Weighted cluster bounds for the attractive Hubbard model on the kagome lattice at n = 1

Spin-½ electrons move on an infinite two-dimensional lattice with sites A, B and C in each cell. Each cell's bonds, with the far end's cell offset in brackets, are A–B, A–C, B–C, B–A(1,0), C–A(0,1), B–C(1,−1). Each site has four bonds.

  H = −Σ_bonds t T_ij + Σ_sites U d_i,

with T_ij = Σ_σ (c†_iσ c_jσ + h.c.), n_i = n_i↑ + n_i↓ and d_i = n_i↑ n_i↓. Here t = 1 and U = −2. There is n = 1 electron per site, and e is the ground-state energy per site. How well do clusters of 2 to 9 sites, and stars, bound e from below?

Bounds are rounded outwards (lower ones down, upper ones up), and levels are rounded down unless marked “about”. Unless stated otherwise, gaps and percentages come from the printed numbers.

Single bonds. Sharing each site's terms equally among its bonds writes H as a sum of two-site operators h.
  6 per cell: h = −T_12 − 0.5(d_1 + d_2). Its covalent and even ionic singlets form [[0, −2], [−2, −0.5]]. With N = 0 to 4 electrons the lowest levels are 0, −1, −0.25 − 0.25√65 ≥ −2.2656, −1.5 and −1.
A bond holds N = 2 on average, and that level lies on the levels' lower convex hull, so e ≥ 2 × [−2.2656] = −4.5312.

Stars. Give each site its own terms, with μ = −1, and half of each of its bonds. Its neighbours then enter through a single orbital 2, with hopping ½√(Σt²).
  Σt² = 4 × 1², so h = −T_12 − 2 d_1 + n_1, with lowest levels 0, 0.5 − 0.5√5 ≥ −0.6181, 0.5 − 0.5√17 ≥ −1.5616, 0.5 − 0.5√5 ≥ −0.6181 and 0 for N = 0 to 4.
So e ≥ [3 × (−1.5616) − 1 × 3]/3 = −2.5616.

Upper bounds come from trial states. Uncorrelated sites, filled at random so as to minimize just the on-site terms, have energy −1. A BCS state (on-site pair amplitudes up to 0.11) gives e ≤ −2.2322. Separate strips holding 8/9 of the bonds, in matrix-product states of bond dimension 50, give e ≤ −2.1109. A gap is the distance from a lower bound to −2.2322, relative to the energy −1 + 2.2322 = 1.2322 gained over the uncorrelated sites.

Anderson's clusters. Averaging a ground state over the lattice's symmetries keeps its energy and gives equivalent terms equal means. All sites are equivalent. So if a cluster operator h has the same total coefficient, for each type of term, as one cell of H − μ Σ n_i, then 3e − 3μ = ⟨h⟩, which is at least the lowest level λ of h over all sectors of particle number and Sᶻ. Each bound has its own best μ, and a cluster's means refer to a mixture of the lowest states of h with the right density. The table gives the lower bound on e when each total is shared equally, and when the shares are optimized. Sites are named by position, so B10 is site B of cell (1,0).
row | sites | shape | bonds | largest sector | equal weights | optimized | gap | seconds
(a) | A00 B00 C00 | triangle | 3 | 9 | −2.6913 | −2.6913 | 37% | <0.1
(b) | A00 B00 C00 A01 | triangle, one dangling site | 4 | 36 | −3.0620 | −2.6369 | 33% | 0.1
(c) | A01 B01 C01 C10 A11 | two triangles | 6 | 100 | −2.6623 | −2.5616 | 27% | 0.3
(d) | A01 B01 C01 A02 C10 A11 | two triangles, one dangling site | 7 | 400 | −2.8587 | −2.5573 | 26% | 0.9
(e) | A01 B01 C01 A10 B10 C10 A11 | three triangles | 9 | 1225 | −2.6345 | −2.5167 | 23% | 2
(f) | A01 B01 C01 A02 B02 C10 A11 C11 | two triangles, 6-ring | 10 | 4900 | −2.7825 | −2.5524 | 26% | 13
(g) | A01 B01 C01 A02 C10 A11 B11 C11 | three triangles, one dangling site | 10 | 4900 | −2.7744 | −2.5159 | 23% | 12
(h) | A01 B01 C01 A10 B10 C10 A11 B11 C11 | four triangles | 12 | 15876 | −2.5802 | −2.4124 | 15% | 36
With equal weights (b), (d), (f) and (g) each lose to some smaller cluster. Optimized, (c) with 5 sites beats every equal-weight row.

Number the sites as listed, from 1. Row (b) has bonds 12 13 23 34. Its optimized weights, at μ = 0.38, round to
  h = −1.48 T_12 − 4.03(T_13 + T_23)/2 − 0.49 T_34 − 1.02(d_1 + d_2)/2 − 5.16 d_3 + 0.18 d_4 − 2.33(n_1 + n_2)/2 + 1.14 n_3 + 0.05 n_4.
With 0, 1, 2, … electrons the lowest levels are about 0.00, −4.19, −8.99, −9.046, −9.051, −9.034, −9.053, −8.63, −8.28. The proved minimum gives e ≥ [−9.0531 + 0.38 × 3]/3 = −2.6377. A separate certificate, not shown, has less rounded coefficients, and its own minimum over all particle numbers gives −2.6369.

Row (c) has bonds 12 13 23 24 25 45. Its optimized weights, at μ = −1, round to
  h = −6(T_12 + T_23 + T_24 + T_25)/4 − 6 d_2 + 3 n_2.
The levels are about 0.00, −1.85, −4.685, −4.685, −4.685, −4.685, −4.685, −4.685, −4.685, −1.85, 0.00. The proved minimum gives e ≥ [−4.6847 − 1 × 3]/3 ≥ −2.5616.

Row (d) has bonds 12 13 23 25 26 34 56. Its optimized weights, at μ = −0.44, round to
  h = −1.49 T_12 − 0.63 T_13 − 1.56 T_23 − 2.09(T_25 + T_26)/2 − 0.15 T_34 − 0.08 T_56 − 0.65 d_1 − 4.41 d_2 − 0.98 d_3 + 0.04 d_4 − 0.11 n_1 + 1.58 n_2 − 0.01 n_3 + 0.03 n_4 − 0.17(n_5 + n_6)/2.
The levels are about 0.00, −2.31, −5.50, −5.89, −6.348, −6.353, −6.358, −6.357, −6.360, −6.22, −6.10, −4.33, −3.36. The proved minimum gives e ≥ [−6.3605 − 0.44 × 3]/3 ≥ −2.5602. A separate certificate with less rounded coefficients gives −2.5573.

Row (e) has bonds 12 13 23 26 27 45 46 56 67. In its certificate, at μ = −0.7, h is the sum over rows of the coefficient times the average of the operators.
operators | equal share | mean at equal shares (uncertified) | optimized coefficient, rounded
T_ij, total −6:
  T_12, T_23, T_46, T_56 | 4/9 | 0.90 | −3.03
  T_13, T_45 | 2/9 | 1.13 | −0.2
  T_26 | 1/9 | 0.75 | −1.34
  T_27, T_67 | 2/9 | 1.18 | −1.43
d_i, total −6:
  d_1, d_3, d_4, d_5 | 4/7 | 0.38 | 0
  d_2, d_6 | 2/7 | 0.17 | −5.28
  d_7 | 1/7 | 0.38 | −0.72
n_i, total 2.1:
  n_1, n_3, n_4, n_5 | 4/7 | 1.08 | −0.41
  n_2, n_6 | 2/7 | 0.77 | 2.03
  n_7 | 1/7 | 1.16 | 0.48
The levels are about 0.00, −1.62, −3.91, −4.64, −5.442, −5.445, −5.448, −5.450, −5.453, −5.455, −5.458, −4.64, −4.07, −2.63, −1.80. The proved minimum gives e ≥ [−5.4577 − 0.7 × 3]/3 ≥ −2.5193. A separate certificate with less rounded coefficients gives −2.5167. Equal weights let ⟨T_27⟩ exceed ⟨T_26⟩ by 0.43, and the optimum brings both to about 0.96.

Reweighting (e) gains 0.1178, or 29% of its gap at equal weights. By the unrounded bounds of separate runs, reweighting only d_i gives 41% of that gain, only T_ij gives 37% and only n_i gives 30%. Reweighting all but d_i gives 55%, all but T_ij gives 45% and all but n_i gives 85%.

The gap 0.2845 of (e) splits among the terms of H by the difference of their uncertified means:
term | coefficient per site | mean in the bound | in the best trial state | part of the gap
T_ij | −2 | 0.9571 | 0.8537 | 0.207
d_i | −2 | 0.3013 | 0.2624 | 0.078

Result: −2.4124 ≤ e ≤ −2.2322, a gap of 15%. The lower bound comes from row (h), by a separate certificate that is not shown.